Bounds on ground-state correlations in the extended Hubbard model on a branched chain with five sites per cell at n = 1

Spin-½ electrons move on an infinite one-dimensional lattice with sites A, B, C, D and E in each cell. Each cell's bonds, with the far end's cell offset in brackets, are of three types:
  α: A–B, B–D
  β: B–C, B–E(1)
  γ: C–E
Coordination numbers are 1 for A and D, 4 for B, and 2 for C and E.

  H = Σ_bonds [−t T_ij + V q_i q_j] + Σ_sites (U/2) q_i²,

with T_ij = Σ_σ (c†_iσ c_jσ + h.c.) and q_i = n_i − 1. Here t = 1, V = 1 and U = 12. There is n = 1 electron per site, and e is the ground-state energy per site. What can be proved about ⟨q(A0)²⟩ and ⟨T(A0,B0)⟩ and about other local means, in any ground state averaged over the translations and point symmetries of H? Sites are named by position, so B1 is site B of cell 1.

Bounds and proved ranges are rounded outwards (lower ends down, upper ends up), and a tiny safety margin can shift even round values. Percentages and ratios come from the printed numbers.

Averaging also over spin rotations and the particle–hole symmetry changes none of the means bounded here. The state's expectation values (moments) have the given density, and obey four more kinds of constraint. Minimizing and maximizing a mean over all symmetric moments that do so is a semidefinite program, whose dual certifies the range.

Positivity: ⟨O†O⟩ ≥ 0 for every O on one bond, and for all linear combinations of the following. Operators are taken from windows: those of radius 0 to 4, counted in bonds, around the site C0 hold 1, 3, 7, 11 and 13 sites. The largest supplies c_i; b_i. That of radius 3 supplies S_i; {n_i, n_i²}; c_i c_i; c†_i c_j; c_i c_j; q_i c_j; S_i c_j; c†_i c_j c_j; S_i S_j. Here a pair i, j is a bond; b_iσ = (2n_i,−σ − 1)c_iσ; S is the spin. Adjoints and all spin components are included. These involve 770 moments and give e ≥ −0.2405.

Energy: a ground state lies below every trial state. Uncorrelated sites, filled at random so as to minimize just the on-site terms, have energy 0. A Hartree–Fock state in a doubled cell (local spins up to 0.49, hardly any net spin) gives e ≤ −0.1792. Matrix-product states of bond dimension 16, 40 and 100 give e ≤ −0.2268, −0.2271 and −0.2272. So the moments' energy is held below −0.2272.

Stationarity: ⟨[H, O]⟩ = 0 for every number-conserving O. A search among O of low degree gave 13 independent equations with no new moments, raising the bound to −0.2390.

Stability: the state is a ground state of H − μN for some chemical potential μ, so ⟨O†[H − μN, O]⟩ ≥ 0. This is imposed for linear combinations of one-site operators from the window of radius 3. Particle–hole symmetry allows μ = 0, so they may add or remove particles. For Hermitian O it is the sum rule ⟨[O, [H, O]]⟩ ≥ 0:
  O = q(A0) gives ⟨T(A0,B0)⟩ ≥ 0.

The table has the proved ranges as constraints are added, and then as some are weakened again.
constraints | ⟨q(A0)²⟩ | ⟨T(A0,B0)⟩ | seconds
single bonds and energy | 0.0000 to 0.3412 | −0.423 to 1.894 | <0.1
positivity and energy | 0.0080 to 0.0410 | 0.272 to 0.639 | 2
+ stationarity | 0.0151 to 0.0270 | 0.339 to 0.509 | 3
+ stability | 0.0151 to 0.0270 | 0.339 to 0.509 | 4
all four, with the mean-field ceiling −0.1792 | 0.0044 to 0.0338 | 0.100 to 0.544 | 4
no energy ceiling | 0.0000 to 0.0348 | −0.001 to 0.547 | 4
no energy ceiling and no stability | 0.0000 to 1.0000 | −1.028 to 1.063 | 3
For ⟨q(A0)²⟩, stationarity narrows the range by 64%. With no ceiling it is 2.9 times as wide, and there stability cuts 97% of the range. For ⟨T(A0,B0)⟩, stationarity narrows the range by 54%. With no ceiling it is 3.2 times as wide, and there stability cuts 74% of the range.

With all constraints, and P_ij = c†_i↑ c†_i↓ c_j↓ c_j↑ + h.c., the proved ranges are these, beside uncertified values.
mean | bonds apart | proved range | best trial state | mean field
⟨q(A0)²⟩ | 0 | 0.0151 to 0.0270 | 0.0212 | 0.0160
⟨q(C0)²⟩ | 0 | 0.035 to 0.055 | 0.041 | 0.032
⟨q(B0)²⟩ | 0 | 0.063 to 0.091 | 0.068 | 0.062
⟨T(A0,B0)⟩ | 1 | 0.339 to 0.509 | 0.468 | 0.354
⟨T(C0,E0)⟩ | 1 | 0.394 to 0.686 | 0.597 | 0.357
⟨T(B0,C0)⟩ | 1 | 0.252 to 0.530 | 0.332 | 0.351
⟨S(B0)·S(C0)⟩ | 1 | −0.436 to −0.096 | −0.217 | −0.238
⟨S(A0)·S(B0)⟩ | 1 | −0.465 to −0.231 | −0.410 | −0.242
⟨S(C0)·S(E0)⟩ | 1 | −0.696 to −0.266 | −0.593 | −0.246
⟨S(A0)·S(D0)⟩ | 2 | −0.216 to 0.250 | 0.240 | 0.242
⟨S(C0)·S(E1)⟩ | 2 | −0.234 to 0.250 | 0.083 | 0.234
⟨q(B0) q(C0)⟩ | 1 | −0.028 to −0.008 | −0.014 | −0.015
⟨q(A0) q(B0)⟩ | 1 | −0.025 to −0.013 | −0.020 | −0.016
⟨q(C0) q(E0)⟩ | 1 | −0.035 to −0.015 | −0.026 | −0.016
⟨P(C0,E0)⟩ | 1 | 0.013 to 0.035 | 0.026 | 0.016
⟨P(A0,B0)⟩ | 1 | 0.0136 to 0.0231 | 0.0199 | 0.0156

The sign of the spin correlation is antiferromagnetic for ⟨S(B0)·S(C0)⟩, ⟨S(A0)·S(B0)⟩ and ⟨S(C0)·S(E0)⟩, and left open for ⟨S(A0)·S(D0)⟩ and ⟨S(C0)·S(E1)⟩. The ranges prove, for instance, ⟨q(C0)²⟩ > ⟨q(A0)²⟩, ⟨q(B0)²⟩ > ⟨q(A0)²⟩ and ⟨q(B0)²⟩ > ⟨q(C0)²⟩. They exclude the mean-field value of ⟨q(C0)²⟩, ⟨q(B0)²⟩, ⟨T(C0,E0)⟩ and ⟨S(C0)·S(E0)⟩. The energy itself is known to 5.2% of the 0.2272 gained over the uncorrelated sites: −0.2390 ≤ e ≤ −0.2272.